# Onsager's bound, improved by the squares of the random-phase approximation: 4 electrons in 4 orbitals of C₆ as a trigonal prism with edges of 1.30 Å

C₆, as a trigonal prism (4, 5, 6 above 1, 2, 3) with edges of 1.30 Å. We keep 4 electrons in 4 localized RHF/6-31G orbitals, and freeze the other 32. Filled in the mean field: 1 = sp(C4) + sp(C5), 2 = sp(C4) + sp(C6). Empty: 3 = p(C2) + p(C3) − p(C5) − p(C6), 4 = p(C4) − p(C5) + p(C6).

H = Σ h_pq E_pq + ½ Σ (pq|rs) (E_pq E_rs − δ_qr E_ps), where E_pq = a†_p↑ a_q↑ + a†_p↓ a_q↓. It is defined by these rounded integrals, in millihartree, with h_pq = h_qp and (pq|rs) = (qp|rs) = (rs|pq). Any others are zero.
h11 = −1507, h22 = −1507, h33 = −1101, h44 = −1038, h12 = −135, h13 = 74, h14 = 28, h23 = −74, h24 = 28
(11|11) = 449, (11|22) = 295, (11|33) = 345, (11|44) = 371, (22|22) = 449, (22|33) = 345, (22|44) = 371, (33|33) = 375, (33|44) = 331, (44|44) = 495
(12|12) = 13, (13|13) = 70, (14|14) = 63, (23|23) = 70, (24|24) = 63, (34|34) = 30
(11|12) = 14, (11|13) = −80, (11|14) = −52, (11|23) = −8, (11|24) = 17, (11|34) = 44, (22|12) = 14, (22|13) = 8, (22|14) = 17, (22|23) = 80, (22|24) = −52, (22|34) = −44, (33|12) = −4, (33|13) = −1, (33|14) = −21, (33|23) = 1, (33|24) = −21, (44|12) = 39, (44|13) = −17, (44|14) = 49, (44|23) = 17, (44|24) = 49
(12|13) = −9, (12|14) = 11, (12|23) = 9, (12|24) = 11, (13|14) = 43, (13|23) = −13, (13|24) = 1, (13|34) = −26, (14|23) = −1, (14|24) = 28, (14|34) = −20, (23|24) = −43, (23|34) = −26, (24|34) = 20

Proved bounds are rounded outwards, the gaps between them come from the printed numbers, and a number after “at most” is rounded up. Means, estimates and other approximate numbers below are rounded one at a time, so a list of them can miss its exact total in the last digit, and one that shows as zero may just be small. The bounds and gains that are used to compare choices come from unrounded coefficients, so a proof with rounded ones can differ from them. Choices that are combined are tuned again together, so their gains do not simply add.

The aim is to bound the lowest energy E of 4 electrons from below, by writing H as nonnegative operators plus a one-electron operator. Write E12 for E_pq with p = 1 and q = 2, n1 = E11, T12 = E12 + E21 and |A|² = A†A.

## The repulsion as a sum of squares

Measure the densities from their mean-field values: δn1 = n1 − 2, δn2 = n2 − 2, δn3 = n3 and δn4 = n4. Let X_pq be δn_p for p = q and T_pq for p < q, and W = ½ Σ (pq|rs) X_pq X_rs, summed over p ≤ q and r ≤ s. Then H − W = Σ h_pq E_pq + J − S. Here J is the mean field's Hartree potential less its Hartree energy, and S = ½ Σ (pr|rq) E_pq is the self-interaction:
J = −2976 + 1488 n1 + 1488 n2 + 1380 n3 + 1484 n4 + 56 T12 − 144 T13 − 70 T14 + 144 T23 − 70 T24
S = 297.5 n1 + 297.5 n2 + 272.5 n3 + 325.5 n4 + 21.5 T12 − 46 T13 − 9 T14 + 46 T23 − 9 T24

Completing the square in each X in turn (a Cholesky factorization) writes W as a sum of squares of Hermitian operators, whose weights are all positive: δn1 225, δn2 128, δn3 28, δn4 61, T12 1.8, T13 7.6, T14 2.5, T23 5.0, T24 2.1, T34 2.3. Dropping W, as Onsager did, leaves
H ≥ −2976 − 316.5 n1 − 316.5 n2 + 6.5 n3 + 120.5 n4 − 100.5 T12 − 24 T13 − 33 T14 + 24 T23 − 33 T24
A one-electron operator is least when the lowest eigenvectors of its matrix are filled with two electrons each. Its eigenvalues, rounded down, are −421.1, −221.1, 11.5 and 124.5, so E ≥ −2976 − 2·421.1 − 2·221.1 = −4260.4. Here and below, weights and slacks are shown rounded, but the weights' signs and the bounds on the eigenvalues were checked in exact arithmetic.

## A trial state

H is small enough to diagonalize numerically, so we use the ground state and its energy to choose a short trial state, allowing up to seven configurations and 26 determinants in all. For an upper bound, mix these configurations, where |20↑↓⟩ means a†_1↑ a†_1↓ a†_3↑ a†_4↓ acting on the vacuum, and so on:
φ1 = |2200⟩
φ2 = |2020⟩ + |0220⟩
φ3 = |20↑↓⟩ − |20↓↑⟩ − |02↑↓⟩ + |02↓↑⟩
φ4 = |2002⟩ + |0202⟩
φ5 = |↑↓20⟩ − |↓↑20⟩
φ6 = |↑↓02⟩ − |↓↑02⟩
φ7 = |0022⟩
The determinant |2200⟩ has the energy −2·1507 − 2·1507 + 449 + 449 + 4·295 − 2·13 = −3976. By the Slater–Condon rules, the lower triangle of ⟨φi|H + 3976|φj⟩ is
φ1: 0
φ2: 140, 1674
φ3: −172, 180, 3676
φ4: 126, 60, 180, 2402
φ5: 26, −464, −4, 0, 1366
φ6: −56, 0, 4, −284, 60, 2094
φ7: 0, 126, −172, 140, 56, −26, 1832
Take ψ = 100 φ1 − 10 φ2 + 5 φ3 − 5 φ4 − 5 φ5 + 2 φ6 + 2 φ7. Then ⟨ψ|H + 3976|ψ⟩ = −332444 and ⟨ψ|ψ⟩ = 10412, so E ≤ −3976 − 332444/10412 ≤ −4007.9.

## Where the slack is

Dropping W treats every X as if it could stay at zero. But in |2200⟩ a transition density T_ia, from an orbital i to an emptier orbital a, has ⟨T_ia²⟩ = n_i − n_a, so the loss should be near ½ Σ (n_i − n_a)(ia|ia) = 70 + 63 + 70 + 63 = 266. The bounds are in fact about 252.5 apart, of which ⟨W⟩ in ψ is 208.9, and 43.6 is the one-electron operator's mean in ψ above its minimum.

## Squares that nearly vanish on the ground state

The de-excitation E_ia gives zero on the mean-field state, so a square built around it wastes little. With a little T_ia added, w E_ia + c T_ia = (w + c) E_ia + c E_ai has the form of an annihilation operator of the random-phase approximation. For any C = Σ c_pq X_pq and w > 0,
|w E_ia + C|²/w = w E_ai E_ia + ½ (T_ia C + C T_ia) + C²/w + ½ [E_ai − E_ia, C].
The two middle terms come out of W. The commutator is a one-electron operator, by [E_pq, E_rs] = δ_qr E_ps − δ_ps E_rq. The first term has to be paid for by the gap between the two orbitals' levels, which are the coefficients of n_i and n_a in the bound on H above. The operator E_ai E_ia is at most 2, and vanishes if a is empty or i is full, so for any split w = u + v with u, v ≥ 0,
2u (2 − n_i) + 2v n_a − w E_ai E_ia ≥ 0.
Subtracting this from H raises level i by 2u and lowers level a by 2v. For an estimate take C = c T_ia alone. It uses up the term ½ K T_ia² of W, where K = (ia|ia), when c + c²/w = K/2, and its commutator c (n_a − n_i) then gains c for each electron that i has more than a. The levels meet when 2w + 2c reaches their gap Δ, which gives c = KΔ/(2K + 2Δ).

| excitation i → a | K | Δ | c | w | estimated gain |
| --- | --- | --- | --- | --- | --- |
| 1 → 3 | 70 | 323 | 29 | 133 | 58 |
| 1 → 4 | 63 | 437 | 27.5 | 191 | 55 |
| 2 → 3 | 70 | 323 | 29 | 133 | 58 |
| 2 → 4 | 63 | 437 | 27.5 | 191 | 55 |

Excitations that share an orbital have to share its distance from the Fermi level, so begin with the best set that share none, leaving out any that gains under a tenth as much as the largest. That is 1 → 3 and 2 → 4, for an estimated gain of 113. Once T_ia² is used up, W can stay positive only if its other terms with T_ia go too. So each further X_pq enters C with about (ia|pq)/(1 + 2c/w), less whatever any other squares already take of that coupling. Since all the levels have to fit around one Fermi level, we take w and its split into u and v from a numerical optimization of every coefficient, and then tune them to suit this rule for C.

For 1 → 3 take u = 42 and v = 15:
168 − 84 n1 + 30 n3 − 57 E31E13 ≥ 0
|57 E13 + C13|²/57 ≥ 0, with C13 = 24.4 T13 − 43 δn1 + 4 δn2 − 9 δn4 − 5 T12 + 23 T14 − 7 T23 + 0.3 T24 − 14 T34
½ [E31 − E13, C13] = −24.4 n1 + 24.4 n3 + 3.5 T12 − 21.5 T13 + 7 T14 − 2.5 T23 + 11.5 T34

For 2 → 4 take u = 13 and v = 37:
52 − 26 n2 + 74 n4 − 50 E42E24 ≥ 0
|50 E24 + C24|²/50 ≥ 0, with C24 = 21.8 T24 + 9 δn1 − 28 δn2 − 11 δn3 + 26 δn4 + 6 T12 + 0.3 T13 + 15 T14 − 23 T23 + 11 T34
½ [E42 − E24, C24] = −21.8 n2 + 21.8 n4 − 7.5 T12 + 3 T14 − 5.5 T23 − 27 T24 − 11.5 T34

Subtract all these nonnegative operators from H. An exact Cholesky factorization confirms that what remains of W is still a sum of squares. Its terms in the T_ia² are roughly
0.15 T13² + 18 T14² + 24 T23² + 0.19 T24²
Dropping it leaves
H ≥ −3196 − 208.1 n1 − 268.7 n2 − 47.9 n3 + 24.7 n4 − 96.5 T12 − 2.5 T13 − 43 T14 + 32 T23 − 6 T24
Its eigenvalues, rounded down, are −344.1, −147.3, −41.6 and 32.8, so E ≥ −3196 − 2·344.1 − 2·147.3 = −4178.8.

The lower bound is at most 170.9 below the upper bound. Evaluating each nonnegative part in ψ shows where that slack lies.

| part | slack |
| --- | --- |
| the bound on E31E13 | 3.4 |
| the square for 1 → 3 | 19.7 |
| the bound on E42E24 | 2.1 |
| the square for 2 → 4 | 30.1 |
| what remains of W | 72.6 |
| the one-electron part | 43.0 |

## What to add next

- A square for another excitation takes its exchange integral out of W, but competes for the same gaps.
- The bound on E_ai E_ia is loose when both electrons have moved from i to a. Squares of pair operators can put that slack to use. A plain square leaves a loss of K − 2c = K²/(K + Δ), which is roughly twice the pair's true correlation energy, so they should win back about half of that.
- Any sum q of the δn is an integer, so q(q + 1) ≥ 0 and q(q − 1) ≥ 0. Subtracting a multiple of the first spends some of W to lower those orbitals' levels, and of the second to raise them, which can leave more room for u and v.
- A leftover term in T_ia lets the one-electron part mix i and a without paying any repulsion. Centring the squares on another density adds that density's potential, which can cancel the term.

With every coefficient optimized numerically, the inequalities used so far would give about −4177.2. The table has a selection of candidates. The last column is how much each candidate would add to that, optimized in the same way (computed, not proved).

| candidate | evidence | gain |
| --- | --- | --- |
| a square for 1 → 4 | what remains of W's T14² term is 31 in ψ, and level 4 is now 233 above level 1 | 44.3 |
| a square for 2 → 3 | what remains of W's T23² term is 37 in ψ, and level 3 is now 221 above level 2 | 49.5 |
| pair squares for 1 → 3 | ½ K²/(K + Δ) ≈ 6.2 | 6.6 |
| pair squares for 2 → 4 | ½ K²/(K + Δ) ≈ 4.0 | 4.6 |
| a downward shift of levels 1 and 3 | now at −208 and −48 | 0.0 |
| an upward shift of levels 1 and 3 | now at −208 and −48 | 0.0 |
| new centres | T14 has the coefficient −43, and level 4 is now 233 above level 1 | 20.6 |

Go through the best candidates in order of gain, keeping each that still adds enough to those already kept, up to three now and two more in a second and last round. What counts as enough is set afresh in each round, from its best gain and the distance to the upper bound. Take a square for 2 → 3, a square for 1 → 4 and new centres, for a bound of about −4074.9.

After that the others would add: pair squares for 1 → 3, 5.4; pair squares for 2 → 4, 4.5; a downward shift of levels 1 and 3, 0.0; an upward shift of levels 1 and 3, 0.0. None of these is much more than a tenth of the distance to the upper bound, so stop there.

## The improved proof

Start again from Onsager's form of H, with new weights and with operators D in place of the C. The weights are found as before, and the D follow the same rule as the C. With that rule and the rounding, the proof can fall short of the optimized bound.

For 1 → 3 take u = 48 and v = 8:
192 − 96 n1 + 16 n3 − 56 E31E13 ≥ 0
|56 E13 + D13|²/56 ≥ 0, with D13 = 22.7 T13 − 39 δn1 + 4 δn2 + 2 δn3 − 14 δn4 − 6 T12 + 12.7 T14 − 3.9 T23 − 1.3 T24 − 13 T34
½ [E31 − E13, D13] = −22.7 n1 + 22.7 n3 + 1.95 T12 − 20.5 T13 + 6.5 T14 − 3 T23 + 6.35 T34

For 2 → 4 take u = 9 and v = 44:
36 − 18 n2 + 88 n4 − 53 E42E24 ≥ 0
|53 E24 + D24|²/53 ≥ 0, with D24 = 19.7 T24 + 12 δn1 − 22 δn2 − 10 δn3 + 26 δn4 + 6 T12 − 1.2 T13 + 8.4 T14 − 11.9 T23 + 10 T34
½ [E42 − E24, D24] = −19.7 n2 + 19.7 n4 − 4.2 T12 + 3 T14 − 5 T23 − 24 T24 − 5.95 T34

For 2 → 3 take u = 48 and v = 8:
192 − 96 n2 + 16 n3 − 56 E32E23 ≥ 0
|56 E23 + D23|²/56 ≥ 0, with D23 = 22.6 T23 − 4 δn1 + 39 δn2 − 2 δn3 + 14 δn4 + 6 T12 − 3.9 T13 + 1.3 T14 − 12.6 T24 − 13 T34
½ [E32 − E23, D23] = −22.6 n2 + 22.6 n3 + 1.95 T12 + 3 T13 + 20.5 T23 + 6.5 T24 − 6.3 T34

For 1 → 4 take u = 9 and v = 42:
36 − 18 n1 + 84 n4 − 51 E41E14 ≥ 0
|51 E14 + D14|²/51 ≥ 0, with D14 = 19.5 T14 − 21 δn1 + 11 δn2 − 10 δn3 + 26 δn4 + 6 T12 + 11.6 T13 + 1.2 T23 + 8.1 T24 − 9 T34
½ [E41 − E14, D14] = −19.5 n1 + 19.5 n4 − 4.05 T12 + 4.5 T13 − 23.5 T14 + 3 T24 + 5.8 T34

To recentre, replace each X by X − x in the D and in what remains of W, and each E_ia in its square by E_ia − x_ia/2. These squares stay nonnegative, and the commutators don't change. The x are tuned numerically along with the weights, and x_ia tends to have the opposite sign to the leftover coefficient of T_ia:
−0.1 for δn1, −0.1 for δn2, 0.1 for δn3, 0.1 for δn4, 0.18 for T12, 0.04 for T13, 0.06 for T14, −0.06 for T23, 0.04 for T24
The old squares minus the new ones is linear in the X, and joins the one-electron part. It is Σ (pq|rs) x_pq (X_rs − ½ x_rs) + ½ Σ w x_ia (T_ia − ½ x_ia). That comes to
19.4017 − 5.44 n1 − 5.82 n2 − 1.32 n3 + 18.62 n4 + 3.24 T12 + 11.1 T13 + 16.49 T14 − 11.96 T23 + 16.16 T24 + 0.12 T34

Subtract all these nonnegative operators from H. An exact Cholesky factorization confirms that what remains of W is still a sum of squares. Its terms in the T_ia² are roughly
0.16 T13² + 0.30 T14² + 0.31 T23² + 0.33 T24²
Dropping it leaves
H ≥ −3412.5983 − 165.74 n1 − 166.02 n2 − 72.12 n3 − 72.08 n4 − 92.91 T12 + 0.1 T13 − 2.51 T14 − 0.46 T23 − 2.34 T24 + 0.22 T34
Its eigenvalues, rounded down, are −258.9, −73.2, −72.2 and −71.9, so E ≥ −3412.5983 − 2·258.9 − 2·73.2 = −4076.7983.

The lower bound is at most 68.9 below the upper bound. Evaluating each nonnegative part in ψ shows where that slack lies.

| part | slack |
| --- | --- |
| the bound on E31E13 | 3.1 |
| the square for 1 → 3 | 10.3 |
| the bound on E42E24 | 2.0 |
| the square for 2 → 4 | 13.7 |
| the bound on E32E23 | 3.1 |
| the square for 2 → 3 | 10.3 |
| the bound on E41E14 | 2.0 |
| the square for 1 → 4 | 14.1 |
| what remains of W | 5.0 |
| the one-electron part | 5.3 |

## Result

So, rounding outwards, −4076.8 ≤ E ≤ −4007.9 is proved for this Hamiltonian. The window is 68.9 millihartree wide, against the 31.9 by which the upper bound lies below the mean-field determinant. Diagonalizing in floating point gives E ≈ −4008.8, which isn't part of the proof.